15 electrons in a three-dimensional parabolic dot

N = 15 electrons have H = Σ½(pᵢ² + rᵢ²) + ΣV(rᵢⱼ) on ℝ³, in oscillator units, with V = 0.5/r for each of 105 pair distances r. This is Hooke's atom with ω = 4 in atomic units. E is the ground-state energy.

Bounds are rounded outwards (lower ones down, upper ones up), and the constants in the Onsager bound in the safe direction. Gaps come from the printed numbers.

Filling shells gives 2 × 1.5 + 6 × 2.5 + 7 × 3.5 = 42.5 for V = 0, of which 41 is internal. Keeping fractions x of the internal kinetic energy and y of the trap leaves 41√(xy).

Tangent: convexity in r² gives 1/r ≥ 3/(2 × 2.7) − r²/(2 × 2.7³). Over 105 pairs that uses 15 × 0.5/2.7³ = 0.38104 of the trap, so E ≥ 1.5 + 41√0.61896 + 78.75/2.7, at least 62.92.

Pairs: give them 0.1 of the kinetic energy and 0.45 of the trap, as 0.2p²/15 + 0.45r²/30 + 0.5/r each. Its levels are certified to be at least 0.3185 if even and 0.3227 if odd, and the Young diagram [2⁷,1] allows the most even pairs, (105 − 42)/2 = 31.5. So E ≥ 1.5 + 41√(0.9 × 0.55) + 31.5 × 0.3185 + 73.5 × 0.3227 ≥ 64.09. Giving them everything, as Hall and Post do, yields 59.49.

Onsager: centre a countercharge 15 on the centre of mass, ρ = 0, filling a ball of radius 2.65. Its potential is at least 22.5(1 − ρ²/21.0675)/2.65, and its self-energy is 135/2.65. Spreading each electron in a ball of radius 2.65/∛15 costs at most 0.9∛15/2.65. As field energy is positive, ΣV + 0.40302 × ½Σρᵢ² ≥ 0.5 × (76.415 − 12.564) up to rounding, so E ≥ 1.5 + 41√0.59698 + 31.925, at least 65.10.

From above, average the C(12, 7) determinants of least quanta at internal frequency Ω. By relative quanta q, with 1/r in units of √(Ω/2π):
q | pairs | ⟨1/r⟩ | product
0 | 2625/176 | 2 | 29.830
1 | 4755/88 | 4/3 | 72.045
2 | 615/44 | 7/6 | 16.307
3 | 1785/88 | 1 | 20.284
4 | 315/176 | 11/12 | 1.641
The sum is 140.107, so the energy is 1.5 + 20.5(Ω + 1/Ω) + 27.947√Ω, and Ω = 0.75 gives E ≤ 68.42.

Relative to the shift 68.42 − 42.5, the gaps are 21% for the tangent, 17% for pairs and 13% for Onsager, so 65.10 ≤ E ≤ 68.42.

For other N:
N | free | tangent point | tangent bound | radius | Onsager | Ω | upper
7 | 15.5 | 2.35 | 20.16 | 2.3 | 20.28 | 0.82 | 21.44
14 | 39 | 2.7 | 56.87 | 2.6 | 58.67 | 0.76 | 61.71
16 | 46 | 2.75 | 69.13 | 2.7 | 71.73 | 0.74 | 75.33
30 | 105 | 3.15 | 179.71 | 3.05 | 191.58 | 0.67 | 199.68